Handy–Bessis bounds for the potential −4/r − 2r² − 0.5r⁴ inside a hard wall at r = 2 (three dimensions, ℓ = 2)

A particle in three dimensions has H = p² + V(r) inside a hard wall at r = 2, with V = −4/r − 2r² − 0.5r⁴ and ħ = 2m = 1. Its angular momentum is ℓ = 2. Bound the lowest level of this sector, E₀.

Bounds, including derived ones, are rounded outwards (lower ones down, upper ones up). Widths and widening factors come from the printed numbers.

The reduced radial function u obeys −u″ + Uu = Eu, with U = 6r⁻² − 4r⁻¹ − 2r² − 0.5r⁴, and vanishes at the origin like r³. The lowest state has no node, so μₜ = ∫rᵗ Gu dr, with G = r³, are the moments of a positive measure. For a test function Gh, (H − E)Gh = GR with
  R = −h″ − 6r⁻¹h′ + (−0.5r⁴ − 2r² − 4r⁻¹ − E)h.
At E = E₀, ∫GRu dr = −σh(2), where σ = r³ |u′| at r = 2. Taking h = rᵗ gives
  −0.5μₜ₊₄ − 2μₜ₊₂ − Eμₜ − 4μₜ₋₁ − t(t + 5)μₜ₋₂ + σ·2ᵗ = 0
With μ₀ = 1, in terms of E, μ₁, μ₋₁, μ₂, μ₃ and μ₄,
  σ = E + 4μ₋₁ + 2μ₂ + 0.5μ₄
  μ₅ = −8 + 4E − 2Eμ₁ + 4μ₋₁ + 8μ₂ − 4μ₃ + 2μ₄
  μ₆ = −28 + 8E − 8μ₁ + 32μ₋₁ + 16μ₂ − 2Eμ₂
  μ₇ = 32 − 48μ₁ + 8Eμ₁ + 48μ₋₁ − 8μ₂ + 16μ₃ − 2Eμ₃

Their Hankel matrix must be positive, also when weighted by 2r⁻¹ − 1. For instance,
  μ₃μ₅ − μ₄² = −8μ₃ + 4Eμ₃ − 2Eμ₁μ₃ + 8μ₂μ₃ − 4μ₃² + 2μ₃μ₄ + 4μ₃μ₋₁ − μ₄² ≥ 0
Where that fails, some h has R > 0 and is not negative at a wall, which the integral above forbids at E₀. At E = −2.4,
  h = r² − 7r + 10.04
  h′ = 2r − 7
  h″ = 2
  R = −0.5r⁶ + 3.5r⁵ − 7.02r⁴ + 14r³ − 17.68r² − 20.8r + 38.096 + 1.84r⁻¹
R is positive for 0 < r < 2, with minimum 0.32 at r ≈ 1.63. As h > 0 too, the local energy E + R/h exceeds E, and E₀ > −2.4 (Barta).
At E = −0.67,
  h = r⁴ − 5r³ + 8.9r² − 9.6r + 7.601
  h′ = 4r³ − 15r² + 17.8r − 9.6
  h″ = 12r² − 30r + 17.8
  R = −0.5r⁸ + 2.5r⁷ − 6.45r⁶ + 14.8r⁵ − 20.9305r⁴ + 11.85r³ − 25.239r² + 77.968r − 81.10733 + 27.196r⁻¹
R is positive for 0 < r < 2, with minimum 0.0047 at r ≈ 1.59. Also h > 0, so E₀ > −0.67.
At E = −0.3,
  h = −r⁴ + 4r³ − 4.2r² + 3.5r − 6.197
  h′ = −4r³ + 12r² − 8.4r + 3.5
  h″ = −12r² + 24r − 8.4
  R = 0.5r⁸ − 2r⁷ + 4.1r⁶ − 9.75r⁵ + 11.1985r⁴ − 1.8r³ + 31.134r² − 78.15r + 42.9409 + 3.788r⁻¹
R is positive for 0 < r < 2, with minimum 0.018 at r ≈ 1.32. Here h(2) = 0.003, and h changes sign just inside the wall. Kept only where h < 0, so that hR < 0, the test function is a trial state of energy below E, so E₀ < −0.3.
The table has the best bounds found as more moments are used, each with an exactly checked h. Diagonalization guides the search for E. The interval's width is relative to the first excitation energy in this sector, E₁ − E₀ ≈ 12.6.

moments up to | matrix size | E₀ | width | seconds
r⁴ | 3 | none | — | 0.01
r⁶ | 4 | ≥ −1.9 | — | 0.03
r⁸ | 5 | [−0.64, −0.34] | 0.024 | 0.03
r¹⁰ | 6 | [−0.62, −0.535] | 0.0067 | 0.04
r¹² | 7 | [−0.5583, −0.55706] | 9.8×10⁻⁵ | 0.06
r¹⁴ | 8 | [−0.55764, −0.55727] | 2.9×10⁻⁵ | 0.06
r¹⁶ | 9 | [−0.5575165, −0.5575114] | 4.0×10⁻⁷ | 0.09
r²⁰ | 11 | [−0.5575149, −0.5575148] | 7.9×10⁻⁹ | 0.2

With moments up to r⁸: leaving out the matrix weighted by 2r⁻¹ − 1 widens the interval to [−2.3, −0.34], by a factor of 6.5.

Let E* be the lowest level for ℓ = 3. With test functions r⁴ h, and now μₜ = ∫rᵗ r⁴ u dr and σ = r⁴ |u′| at r = 2,
  R = −h″ − 8r⁻¹h′ + (−0.5r⁴ − 2r² − 4r⁻¹ − E)h
  −0.5μₜ₊₄ − 2μₜ₊₂ − Eμₜ − 4μₜ₋₁ − t(t + 7)μₜ₋₂ + σ·2ᵗ = 0
  σ = E + 4μ₋₁ + 2μ₂ + 0.5μ₄
  μ₅ = −8 + 4E − 2Eμ₁ + 8μ₂ − 4μ₃ + 2μ₄
  μ₆ = −36 + 8E − 8μ₁ + 32μ₋₁ + 16μ₂ − 2Eμ₂
At E = 2.6,
  h = r⁴ − 3r³ + 3r² − 12.6r + 21.202
  h′ = 4r³ − 9r² + 6r − 12.6
  h″ = 12r² − 18r + 6
  R = −0.5r⁸ + 1.5r⁷ − 3.5r⁶ + 12.3r⁵ − 19.201r⁴ + 29r³ − 82.204r² + 110.76r − 58.7252 + 15.992r⁻¹
R is positive for 0 < r < 2, with minimum 0.020 at r ≈ 1.57. Also h > 0, so E* > 2.6.
At E = 3,
  h = −r⁴ + 10r² − 1.8r − 20.3996
  h′ = −4r³ + 20r − 1.8
  h″ = −12r² + 20
  R = 0.5r⁸ − 3r⁶ + 0.9r⁵ − 6.8002r⁴ + 7.6r³ + 54.7992r² − 34.6r − 111.6012 + 95.9984r⁻¹
R is positive for 0 < r < 2, with minimum 0.0067 at r ≈ 1.80. Here h(2) = 0.0004, and h changes sign just inside the wall, so E* < 3.
Moments up to r²⁰ put E* in [2.8801662, 2.8801663], and E* − E₀ in [3.4376810, 3.4376812].